The mixture A₂BC in a two-dimensional trap, with Coulomb forces

Two bosons A of mass 3, one particle B of mass 2 and one particle C of mass 3 move in ℝ², each with p²/2m + ½mx² (ħ = ω = 1). A pair at distance r has V = 2.25/r for AA, V = 0.75/r for AB, V = 1.5/r for AC and V = 0.5/r for BC. E is the ground-state energy.

Bounds, including those on the pairs' levels, are rounded outwards (lower ones down, upper ones up). The gap and its percentage come from the printed numbers.

The total mass is 6 + 2 + 3 = 11. Post's identity makes H − 1 a sum of pair terms ½wp² + ½kr² + V, with k = mm′/11 and w = (m + m′)²/(11mm′). Bazley's projection certifies their levels.
pair | number | k | w | √(wk) | first order | level ≥
AA | 1 | 9/11 | 4/11 | 0.5455 | 0.5455 + 4.8843 | 2.8752
AB | 2 | 6/11 | 25/66 | 0.4545 | 0.4545 + 1.4562 | 1.3922
AC | 2 | 9/11 | 4/11 | 0.5455 | 0.5455 + 3.2562 | 2.3021
BC | 1 | 6/11 | 25/66 | 0.4545 | 0.4545 + 0.9708 | 1.1468
So E ≥ 1 + 2.8752 + 2 × 1.3922 + 2 × 2.3021 + 1.1468 = 12.4106.

The internal kinetic energy of A₂ can be reshared, since any normalized mix of pᵢ − P/N, pⱼ − P′/N′ and two species' relative momentum is conjugate to r, with P and P′ their total momenta. A share s from N bosons of total mass M gives like pairs w = 4s/M, and n unlike pairs √w = Σ√(s(N − 1)²/Mn) + √((M + M′)²/11MM′n). A gives 0.56 (was 6/11) to AA, 0.17 (was 2/11) to AB and 0.27 (was 3/11) to AC (0.71 s to optimize).
pair | w, rounded down | √(wk) | first order | level ≥
AA | 0.56 × 2/3 ≥ 0.37333 | 0.5527 | 0.5527 + 4.8523 | 2.8813
AB | [√(0.17 × 1/12) + √(8/33)]² ≥ 0.37379 | 0.4515 | 0.4515 + 1.4611 | 1.3898
AC | [√(0.27 × 1/12) + √(9/44)]² ≥ 0.36272 | 0.5448 | 0.5448 + 3.2583 | 2.3015
BC | 25/66 ≥ 0.37878 | 0.4545 | 0.4545 + 0.9708 | 1.1468
Now E ≥ 1 + 2.8813 + 2 × 1.3898 + 2 × 2.3015 + 1.1468 = 12.4107.

From above take exp(−½Σar²), with a = 0.11 for AA, 0.26 for AB, 0.22 for AC and 0.32 for BC. A pair has ⟨r²⟩ = R and ⟨1/r⟩ = √(π/R), where R is its resistance in a network of conductances a. Modes within A have stiffness 2 × 0.11 + 1 × 0.26 + 1 × 0.22 = 0.7. Energies are rounded up.
pair | R | (1/2)a(1/m + 1/m′) | (1/2)kR | ⟨V⟩ | all such pairs
AA | 2/0.7 ≈ 2.8571 | 0.0367 | 1.1689 | 2.3594 | 3.5650
AB | (1/2)/0.7 + 1/0.70526 ≈ 2.1322 | 0.1084 | 0.5816 | 0.9104 | 3.2008
AC | (1/2)/0.7 + 1/0.638095 ≈ 2.28145 | 0.0734 | 0.9334 | 1.7602 | 5.5340
BC | 1/0.5583 ≈ 1.791 | 0.1334 | 0.4885 | 0.6623 | 1.2842
With the centre of mass, E ≤ 14.5840.

So 12.4107 ≤ E ≤ 14.5840. The gap 2.1733 is 26% of the trial state's Σ|⟨V⟩| = 8.36, and resharing gained little. Gaussians of the unrounded widths overshoot the reshared levels by totals of 0.7123 for AA, 0.3797 for AB, 0.9432 for AC and 0.1098 for BC, leaving 0.0283 for the trial state's extra kinetic energy and rounding.

Scaling every V gives:
V for AB | A's share to AB | Post | reshared | upper
0.15/r | 0.2 | 6.460 | 6.460 | 6.717
3/r | 0.18 | 25.956 | 25.956 | 34.027